Classical spins with off-diagonal terms on the honeycomb lattice, with J₁, Γ₁ and J₃

The infinite honeycomb lattice consists of the integer points (x, y) with x − y not divisible by 3, with metric R² = x² + xy + y². Each site has a classical unit vector S in three dimensions, and each pair of class 1 has the energy J₁ S·S′ − Γ₁ n_αn_β(S_αS′_β + S_βS′_α) and each pair of class 3 has the energy J₃ S·S′. For the separation (x, y) from S to S′, n is the shortest integer vector along (x + y, −x, −y), and α, β are the axes on which n is not zero.

class | R² | example | pairs per site
1 | 1 | (1,0) to (0,1) | 3/2
3 | 4 | (−1,0) to (1,0) | 3/2

Bound the ground-state energy per site, E₀, for (J₁, Γ₁, J₃) = (−3, 6, 1), (−5, −5, 2), (−4, 5, −1) and (−1, 5, 1).

Lower bounds given as decimals are rounded down. Gaps come from the printed bounds.

The Luttinger–Tisza method relaxes |S| = 1 on every site to ⟨|S|²⟩ = 1 on average. The energy is then a quadratic form in Fourier modes, so E₀ ≥ min λ(k), where λ is the lowest eigenvalue of Λ = ½ Σ M e^(ik·r), summed over the separations r from one sublattice to another, with M the matrix of a bond S·MS′. Here k·r = ux + vy, and the sublattices are those of (0,1) and (1,0). The nonzero upper entries are
Λ(1x,2x) = Λ(1y,2y) = Λ(1z,2z) = (1/2)J₁(e^(i(u−v)) + e^(iv) + e^(−iu)) + (1/2)J₃(e^(2iu) + e^(−2iv) + e^(i(−2u+2v)))
Λ(1x,2y) = Λ(1y,2x) = (1/2)Γ₁ e^(−iu)
Λ(1x,2z) = Λ(1z,2x) = (1/2)Γ₁ e^(iv)
Λ(1y,2z) = Λ(1z,2y) = (1/2)Γ₁ e^(i(u−v))

Symmetric points of the zone, with some exact eigenvalues, are:
k₁ = (0°, 0°): (−3J₁ − 2Γ₁ − 3J₃)/2, (Γ₁ − 3J₁ − 3J₃)/2 (×2), (3J₁ − Γ₁ + 3J₃)/2 (×2), (3J₁ + 2Γ₁ + 3J₃)/2
k₂ = (120°, 0°): −Γ₁, −Γ₁/2 (×2), Γ₁/2 (×2), Γ₁
k₃ = (120°, 60°): (J₁ − 2Γ₁ − 3J₃)/2, (J₁ + Γ₁ − 3J₃)/2 (×2), (3J₃ − J₁ − Γ₁)/2 (×2), (2Γ₁ + 3J₃ − J₁)/2

For (−3, 6, 1), the largest singular value of M is 9 in class 1 and 1 in class 3, so term by term E₀ ≥ −(3/2)·9 − (3/2)·1 = −15.
In floating point, λ = −6, −6, −9 at the symmetric points. The least found is −9, at k₃. A grid of N steps along each reciprocal period misses at most B(2π/N)²/8, where B sums bounds on Λ's second derivatives in those phases. With B = 8, the grids N = 8, 64, 8192 (refined only where needed, in interval arithmetic) each have the least λ = −9, and so prove E₀ ≥ −9.62, −9.0097, −9.0001, in 0.2 s.
Collinear spins with periods (1,1), (3,−3), pointing along [−1,1,1] at (1,0), (2,0); [1,−1,−1] at (0,1), (0,2), have energies per site, coupling by coupling, of (−3/2, −6, −3/2) and E = −9. So −9.0001 ≤ E₀ ≤ −9. Relative to the size of the upper bound, the gaps were 67% (terms) and 0.0011% (Luttinger–Tisza, all from the grid and rounding).

For (−5, −5, 2), the largest singular value of M is 10 in class 1 and 2 in class 3, so term by term E₀ ≥ −(3/2)·10 − (3/2)·2 = −18.
Here λ = −19/2, −5, −8 at the symmetric points. The least found is −9.5086, at k = (19.9°, 10°). With B = 103/9, the grids N = 8, 64, 8192 have the least λ = −19/2, −9.5085, −9.5086, and so prove E₀ ≥ −10.39, −9.523, −9.5087, in 2 s.
Parallel spins along (1,1,1) have energies (−15/2, −5, 3) and E = −19/2. So −9.5087 ≤ E₀ ≤ −19/2. The gaps were 89% (terms) and 0.092% (Luttinger–Tisza).

For (−4, 5, −1), the largest singular value of M is 9 in class 1 and 1 in class 3, so term by term E₀ ≥ −(3/2)·9 − (3/2)·1 = −15.
Here λ = −10, −5, −11/2 at the symmetric points. The least found is −10, at k₁. With B = 73/9, the grids N = 8, 64, 8192 each have the least λ = −10, and so prove E₀ ≥ −10.63, −10.0098, −10.0001.
Parallel spins along (0,−1,1) have energies (−6, −5/2, −3/2) and E = −10. So −10.0001 ≤ E₀ ≤ −10. The gaps were 50% (terms) and 0.0010% (Luttinger–Tisza, all from the grid and rounding).

For (−1, 5, 1), the largest singular value of M is 6 in class 1 and 1 in class 3, so term by term E₀ ≥ −(3/2)·6 − (3/2)·1 = −21/2.
Here λ = −5, −5, −7 at the symmetric points. The least found is −7, at k₃. With B = 55/9, the grids N = 8, 64, 8192 each have the least λ = −7, and so prove E₀ ≥ −7.48, −7.0074, −7.0001.
Collinear spins with periods (1,1), (3,−3), pointing along [1,−1,−1] at (1,0), (2,0); [−1,1,1] at (0,1), (0,2), have energies (−1/2, −5, −3/2) and E = −7. So −7.0001 ≤ E₀ ≤ −7. The gaps were 50% (terms) and 0.0014% (Luttinger–Tisza, all from the grid and rounding).